Can one electron bind four equal nuclei as a long rectangle? Bounding the critical charge with a few certificates

An electron moves around these fixed nuclei, whose positions in bohr are R times these (x, y, z):
  1: charge 1 at (1, 0.5, 0)
  2: charge 1 at (1, −0.5, 0)
  3: charge 1 at (−1, 0.5, 0)
  4: charge 1 at (−1, −0.5, 0)
E(R) is the ground-state energy. In atomic units, without the constant repulsion between the nuclei, H = −∇²/2 + V, where V is the sum over the nuclei of −(charge)/(distance from the nucleus). Write Δ for ∇².

The nuclei repel with an energy C/R, where C, the sum of their inverse distances at R = 1, is just over 3.894. If every nucleus has charge Z ≤ 2 instead, and all distances are divided by Z, the total energy is Z²(E(R) + ZC/R). An atom and bare nuclei far apart have −Z²/2. So the shape is bound only if
  ZC < −R(E(R) + 1/2).
Variational calculations with many Gaussians find the right side largest near R = 2.1, where E ≈ −1.5804 makes it 2.269 (computed). So the condition can be met up to about Z = 0.583. The task is to prove, without a basis set, that the right side is at most K = 2.34 for every R up to 10.

A few values of R are enough. With lengths in units of R, R²H is the kinetic energy plus R times a fixed potential, so R²E(R) is a minimum of linear functions of R. It is therefore concave, and lies above its chords. It is 0 at R = 0. The claim is that it lies above the parabola −R²/2 − KR. If a proved bound E ≥ e puts it above by a margin
  m = R²(1/2 + e) + KR,
call √(2m) that point's radius. The chord between two points R₁ < R₂ stays above the parabola if R₂ − R₁ is at most the sum of their radii, since the tangent from each point touches the parabola one radius away. So it is enough to cover the range from 0 to 10 with intervals of these radii, the last of them centred at 10 or beyond.

The local energy of φ = exp(−S) is
  W = Hφ/φ = V + ΔS/2 − |∇S|²/2.
For any state ψ, integration by parts gives ⟨ψ|H − W|ψ⟩ = ∫|∇ψ − ψ∇φ/φ|²/2 ≥ 0, so E ≥ inf W (Barta's inequality). Here S must be finite inside the region. It may have cusps, but no kink across a surface, which would add a delta function to W. “Proved” means that W ≥ the bound was verified for all configurations by interval arithmetic on boxes, with 1/r as a coordinate far away, and with each pole bounded through its coefficient. Proved bounds on E, and their radii, are rounded down.

Terms that are alike share a coefficient, and are written as sums:
  Σ is over all the nuclei
  Σ_K is over the pairs (1, 2) and (3, 4), 1.0R apart
  Σ_L is over the pairs (1, 3) and (2, 4), 2.0R apart
  Σ_M is over the pairs (1, 4) and (2, 3), 2.2R apart
Inside a sum, a is the electron's distance from the first nucleus and b from the second. So |∇a| = 1 and Δa = 2/a, and c = ∇a·∇b is the cosine of the angle between the directions to the two nuclei. Also r² = x² + y² + z².

Each new term in S comes from a scan of simple ones, with constants sized from the charges and the variational calculation at that R. Every candidate in turn is added, with all the coefficients roughly optimized, and one is picked by how much of the gap to the computed E it closes, with a penalty for its length. The other candidates shown are sampled afterwards, favouring those that gain, but leaving out any that beat it or nearly tie.

Round 1. Try R = 0.6. There E ≈ −3.59 (computed), which would allow a radius of 0.76. With only the term Σ(a), S loses too much of the margin. Try about 20 candidates for another term, including these:
  term | best bound | radius
  ln(Σ(exp(−0.8a))) | −3.70 | 0.71
  ln(Σ(1/(3 + a)²)) | −3.94 | 0.58
  ln(Σ(1/(2 + a)²)) | −3.99 | 0.54
Keep ln(Σ(exp(−0.8a))).
With S = −0.09 Σ(a) − 3.4 ln(Σ(exp(−0.8a))), E ≥ −3.71 is proved.
So m = 0.6²(1/2 − 3.71) + 2.34×0.6 ≈ 0.248, and the radius is at least 0.7, which reaches from 0 to 1.3. The intervals now reach R = 1.3.

Round 2. Step beyond the intervals by about the last radius, and try R = 2. There E ≈ −1.634 (computed), which would allow a radius of 0.54. The terms so far give at best −1.697 (computed), which loses too much of the margin. Try about 120 candidates for another term, including these:
  term | best bound | radius
  y²/(5 + r²) | −1.677 | none
  Σ_K(ln(5 + (a − b)²)) | −1.669 | 0.089
  z²/(2 + r²) | −1.697 | none
Keep Σ_K(ln(5 + (a − b)²)). That is still too low, so try about 100 candidates for another term, including these:
  term | best bound | radius
  Σ(√(5 + a²)) | −1.648 | 0.42
  ln(5 + r²) | −1.669 | 0.089
  Σ_L(ab/(a + b)) | −1.659 | 0.30
  Σ(ln(1 + a)) | −1.656 | 0.33
Keep Σ(√(5 + a²)).
With S = −0.087 Σ(a) − 1.813 ln(Σ(exp(−0.8a))) + 0.1 Σ_K(ln(5 + (a − b)²)) + 0.14 Σ(√(5 + a²)), E ≥ −1.651 is proved.
So m = 2²(1/2 − 1.651) + 2.34×2 ≈ 0.0760, and the radius is at least 0.38, which reaches from 1.62 to 2.38. That leaves a hole between 1.3 and 1.62.

Round 3. Try R = 1.5, inside the hole. There E ≈ −1.992 (computed), which would allow a radius of 0.55.
With S = −0.1 Σ(a) − 2.11 ln(Σ(exp(−0.8a))) + 0.1 Σ_K(ln(5 + (a − b)²)) + 0.15 Σ(√(5 + a²)), E ≥ −2.016 is proved.
So m = 1.5²(1/2 − 2.016) + 2.34×1.5 ≈ 0.0990, and the radius is at least 0.44, which reaches from 1.06 to 1.94. The intervals now reach R = 2.38.

Round 4. Step beyond the intervals by about the last radius, and try R = 2.8. There E ≈ −1.301 (computed), which would allow a radius of 0.74. The terms so far give at best −1.3212 (computed), which loses too much of the margin. Try about 90 candidates for another term, including these:
  term | best bound | radius
  ln(Σ(1/(0.5 + a))) | −1.3204 | 0.49
  Σ_M((a − b)⁴) | −1.3140 | 0.58
  ln(5 + r²) | −1.3211 | 0.48
  Σ_K((a − b)²) | −1.3209 | 0.48
Keep Σ_M((a − b)⁴).
With S = −0.047 Σ(a) − 1.493 ln(Σ(exp(−0.8a))) + 0.1 Σ_K(ln(5 + (a − b)²)) + 0.1 Σ(√(5 + a²)) − 0.00003 Σ_M((a − b)⁴), E ≥ −1.315 is proved.
So m = 2.8²(1/2 − 1.315) + 2.34×2.8 ≈ 0.162, and the radius is at least 0.56, which reaches from 2.24 to 3.36. The intervals now reach R = 3.36.

Round 5. Step beyond the intervals by about the last radius, and try R = 3.8. There E ≈ −1.071 (computed), which would allow a radius of 1.1.
With S = −0.02 Σ(a) − 1.36 ln(Σ(exp(−0.8a))) + 0.1 Σ_K(ln(5 + (a − b)²)) + 0.06 Σ(√(5 + a²)) − 0.000013 Σ_M((a − b)⁴), E ≥ −1.088 is proved.
So m = 3.8²(1/2 − 1.088) + 2.34×3.8 ≈ 0.401, and the radius is at least 0.89, which reaches from 2.91 to 4.69. The intervals now reach R = 4.69.

Round 6. Step beyond the intervals by about the last radius, and try R = 5.5. There E ≈ −0.873 (computed), which would allow a radius of 1.8.
With S = 0.005 Σ(a) − 1.25 ln(Σ(exp(−0.8a))) + 0.06 Σ_K(ln(5 + (a − b)²)) + 0.02 Σ(√(5 + a²)) − 0.000004 Σ_M((a − b)⁴), E ≥ −0.891 is proved.
So m = 5.5²(1/2 − 0.891) + 2.34×5.5 ≈ 1.04, and the radius is at least 1.44, which reaches from 4.06 to 6.94. The intervals now reach R = 6.94.

Round 7. Step beyond the intervals by about the last radius, and try R = 8. There E ≈ −0.746 (computed), which would allow a radius of 2.4.
With S = 0.03 Σ(a) − 1.17 ln(Σ(exp(−0.8a))) + 0.003 Σ_K(ln(5 + (a − b)²)) − 0.004 Σ(√(5 + a²)) − 0.000002 Σ_M((a − b)⁴), E ≥ −0.759 is proved.
So m = 8²(1/2 − 0.759) + 2.34×8 ≈ 2.144, and the radius is at least 2.07, which reaches from 5.93 to 10.07. The intervals now reach R = 10.07.

Round 8. The end of the range needs a certificate of its own, so try R = 10. There E ≈ −0.695 (computed), which would allow a radius of 2.8.
With S = 0.034 Σ(a) − 1.167 ln(Σ(exp(−0.8a))) − 0.01 Σ_K(ln(5 + (a − b)²)) − 0.01 Σ(√(5 + a²)) − 0.000001 Σ_M((a − b)⁴), E ≥ −0.706 is proved.
So m = 10²(1/2 − 0.706) + 2.34×10 ≈ 2.80, and the radius is at least 2.36, which reaches from 7.64 to 12.36. The intervals now reach R = 12.36.

These 8 certificates prove E(R) ≥ −1/2 − 2.34/R for all R ≤ 10. So at none of those sizes can one electron bind this shape if 0.601 ≤ Z ≤ 2, where the lower end is just over K/C. In particular, H₄³⁺ is not bound in this shape at any of these sizes.